Rydberg blockade on a 25-site patch of the maple-leaf lattice, at detuning Δ = 1

25 atoms sit on a triangular grid of spacing 1 (dots are empty):
   .   1   2   .   .
 .   3   4   .   5
   .   6   7   8   9
10  11  12  13  14
  15  16   .  17  18
 .  19  20  21  22
  23  24  25   .   .
A radius of 1.9 blockades 87 pairs. No such pair may be doubly excited. In units of half the Rabi frequency, H = −Σ σˣᵢ − Δk on the allowed configurations, where k counts excited atoms and Δ = 1. Bound the lowest energy E₀.

Bounds, including those on Hψ/ψ, ⟨k⟩ and the cliques' levels, are rounded outwards (lower ones down, upper ones up). Widths come from the printed bounds.

Keeping the blockade only inside the cliques {1,2,3,4}, {5,8,9,14}, {6,7,12,13}, {10,11,15,16}, {17,18,21,22}, {19,20,23,24}, {25} enlarges the space, which can only lower the energy. Each clique is then a superatom whose drive grows as √size, with lowest level −(1 + √(1 + 4×4))/2 > −2.562 and −(1 + √(1 + 4×1))/2 > −1.619, so E₀ ≥ −6×2.562 − 1.619 = −16.991.

Off-diagonal elements are ≤ 0, so E₀ ≥ min Hψ/ψ for any ψ > 0 (Barta). The N(k) configurations with k excitations leave at most F(k) atoms free to be excited. Take ψ = 0.69ᵏ. Then Hψ/ψ (last column) is lowest for an excited set that leaves the most free:
k | N | such a set | its free atoms | F | −k/0.69 − k − 0.69F ≥
0 | 1 | {} | {1…25} | 25 | −17.25
1 | 25 | {1} | {5,7…25} | 20 | −16.25
2 | 213 | {23,25} | {1…14,16,17,18} | 17 | −16.63
3 | 768 | {10,23,25} | {1…5,7,8,9,12,13,14,17,18} | 13 | −16.32
4 | 1189 | {1,10,23,25} | {5,7,8,9,12,13,14,17,18} | 9 | −16.01
5 | 732 | {9,10,17,23,25} | {1,2,3,4,7} | 5 | −15.7
6 | 147 | {1,7,9,17,23,25} | {10,16} | 2 | −16.08
7 | 4 | {1,5,10,12,18,23,25} | {} | 0 | −17.15
So this ψ gives E₀ ≥ −17.25. From above, ψ = 0.65ᵏ weights the rows by N×0.4225ᵏ ≈ 1, 10.6, 38.0, 57.9, 37.9, 9.85, 0.836, 0.00961. The unrounded weights give ⟨k⟩ ≥ 2.987, so E₀ ≤ −(1 + 2/0.65)⟨k⟩ ≤ −12.17.

Now let ψ be any function of k. Barta gives E₀ ≥ −16.08 if every ratio r(k) = ψ(k+1)/ψ(k) has F(k)r(k) ≤ 16.08 − k − k/r(k−1). Rounding each down:
  r(0) = 16.08/25 → 0.643
  r(1) = (16.08 − 1 − 1/0.643)/20 → 0.676
  r(2) = (16.08 − 2 − 2/0.676)/17 → 0.654
  r(3) = (16.08 − 3 − 3/0.654)/13 → 0.653
  r(4) = (16.08 − 4 − 4/0.653)/9 → 0.661
  r(5) = (16.08 − 5 − 5/0.661)/5 → 0.703
  r(6) = (16.08 − 6 − 6/0.703)/2 → 0.772
and finally 16.08 − 7 − 7/0.772 ≈ 0.013 ≥ 0. This is a tridiagonal eigenproblem with squared off-diagonals (k+1)F(k) = 25, 40, 51, 52, 45, 30, 14. Rayleigh's upper bound replaces F(k) by its mean (k+1)N(k+1)/N(k), giving 25, 2²×213/25 ≈ 34.1, 3²×768/213 ≈ 32.5, 4²×1189/768 ≈ 24.8, 5²×732/1189 ≈ 15.4, 6²×147/732 ≈ 7.23, 7²×4/147 ≈ 1.33.

Barta's and Rayleigh's bounds, each optimized separately, with parameters counted after symmetry and widths relative to the 5.8775 that driving provably gains below −7:
  ψ(k), from the two tridiagonal eigenvalues (7 parameters): [−16.0766, −12.2647], 65%
  a factor per excited atom (25 parameters, 0.1 s): [−16.1966, −12.7325], 59%
  × a function of k (31 parameters, 0.1 s): [−14.8472, −12.7612], 35%
  × a factor per free atom (56 parameters, 0.8 s): [−13.4575, −12.8586], 10%
  eigenvector (all 3079 configurations): [−12.8776, −12.8775]

Elsewhere ψ(k) gives [−5.10, −4.63] at Δ = −4, [−12.48, −9.70] at Δ = 0, [−20.52, −15.95] at Δ = 2 and [−140.71, −140.06] at Δ = 20. For large Δ the ends approach −7Δ − 14/Δ and −7Δ − 1.33/Δ.